Rydberg blockade on a king's graph with vacancies (17 atoms), at detuning Δ = 1

17 atoms sit on a square grid of spacing 1 (dots are empty):
  .  1  2  3  .
  .  4  5  6  .
  7  8  9  . 10
  . 11 12 13 14
 15 16  .  . 17
A radius of 1.6 blockades 37 pairs. No such pair may be doubly excited. In units of half the Rabi frequency, H = −Σ σˣᵢ − Δk on the allowed configurations, where k counts excited atoms and Δ = 1. Bound the lowest energy E₀.

Bounds, including those on Hψ/ψ, ⟨k⟩ and the cliques' levels, are rounded outwards (lower ones down, upper ones up). Widths come from the printed bounds.

Keeping the blockade only inside the cliques {1,2,4,5}, {3}, {6,10}, {7}, {8,9,11,12}, {13,14,17}, {15,16} enlarges the space, which can only lower the energy. Each clique is then a superatom whose drive grows as √size, with lowest level −(1 + √(1 + 4×4))/2 > −2.562, −(1 + √(1 + 4×3))/2 > −2.303, −(1 + √(1 + 4×2))/2 = −2 and −(1 + √(1 + 4×1))/2 > −1.619, so E₀ ≥ −2×2.562 − 2.303 − 2×2 − 2×1.619 = −14.665.

Off-diagonal elements are ≤ 0, so E₀ ≥ min Hψ/ψ for any ψ > 0 (Barta). The N(k) configurations with k excitations leave at most F(k) atoms free to be excited. Take ψ = 0.88ᵏ. Then Hψ/ψ (last column) is lowest for an excited set that leaves the most free:
k | N | such a set | its free atoms | F | −k/0.88 − k − 0.88F ≥
0 | 1 | {} | {1…17} | 17 | −14.96
1 | 17 | {15} | {1…10,12,13,14,17} | 14 | −14.46
2 | 99 | {10,17} | {1…5,7,8,9,11,12,15,16} | 12 | −14.84
3 | 248 | {3,10,17} | {1,4,7,8,9,11,12,15,16} | 9 | −14.33
4 | 273 | {1,3,10,17} | {7,8,9,11,12,15,16} | 7 | −14.71
5 | 134 | {1,3,7,10,17} | {9,12,15,16} | 4 | −14.21
6 | 31 | {1,3,7,9,10,17} | {15,16} | 2 | −14.58
7 | 3 | {1,3,7,9,10,15,17} | {} | 0 | −14.96
So this ψ gives E₀ ≥ −14.96. From above, ψ = 1.1ᵏ weights the rows by N×1.21ᵏ ≈ 1, 20.6, 145, 439, 585, 348, 97.3, 11.4. The unrounded weights give ⟨k⟩ ≥ 3.867, so E₀ ≤ −(1 + 2/1.1)⟨k⟩ ≤ −10.89.

Now let ψ be any function of k. Barta gives E₀ ≥ −14.49 if every ratio r(k) = ψ(k+1)/ψ(k) has F(k)r(k) ≤ 14.49 − k − k/r(k−1). Rounding each down:
  r(0) = 14.49/17 → 0.8523
  r(1) = (14.49 − 1 − 1/0.8523)/14 → 0.8797
  r(2) = (14.49 − 2 − 2/0.8797)/12 → 0.8513
  r(3) = (14.49 − 3 − 3/0.8513)/9 → 0.8851
  r(4) = (14.49 − 4 − 4/0.8851)/7 → 0.8529
  r(5) = (14.49 − 5 − 5/0.8529)/4 → 0.9069
  r(6) = (14.49 − 6 − 6/0.9069)/2 → 0.937
and finally 14.49 − 7 − 7/0.937 ≈ 0.019 ≥ 0. This is a tridiagonal eigenproblem with squared off-diagonals (k+1)F(k) = 17, 28, 36, 36, 35, 24, 14. Rayleigh's upper bound replaces F(k) by its mean (k+1)N(k+1)/N(k), giving 17, 2²×99/17 ≈ 23.3, 3²×248/99 ≈ 22.5, 4²×273/248 ≈ 17.6, 5²×134/273 ≈ 12.3, 6²×31/134 ≈ 8.33, 7²×3/31 ≈ 4.74.

Barta's and Rayleigh's bounds, each optimized separately, with parameters counted after symmetry and widths relative to the 5.1177 that driving provably gains below −7:
  ψ(k), from the two tridiagonal eigenvalues (7 parameters): [−14.4891, −11.0567], 67%
  a factor per excited atom (17 parameters, 0.1 s): [−13.2610, −12.0869], 23%
  × a function of k (23 parameters, 0.1 s): [−12.8613, −12.0927], 15%
  × a factor per free atom (36 parameters, 0.5 s): [−12.2716, −12.1156], 3.0%
  × pair factors at distance 2 in the blockade graph (77 parameters, 2 s): [−12.1705, −12.1171], 1.0%
  eigenvector (all 806 configurations): [−12.1178, −12.1177]

Eigenvectors also give E₀ ≥ −11.0248 at Δ = 0.75 and −13.3208 at 1.25. By concavity in Δ, the ground state's ⟨k⟩ lies between 4(12.1177 − 11.0248) = 4.3716 and 4(13.3208 − 12.1177) = 4.8124.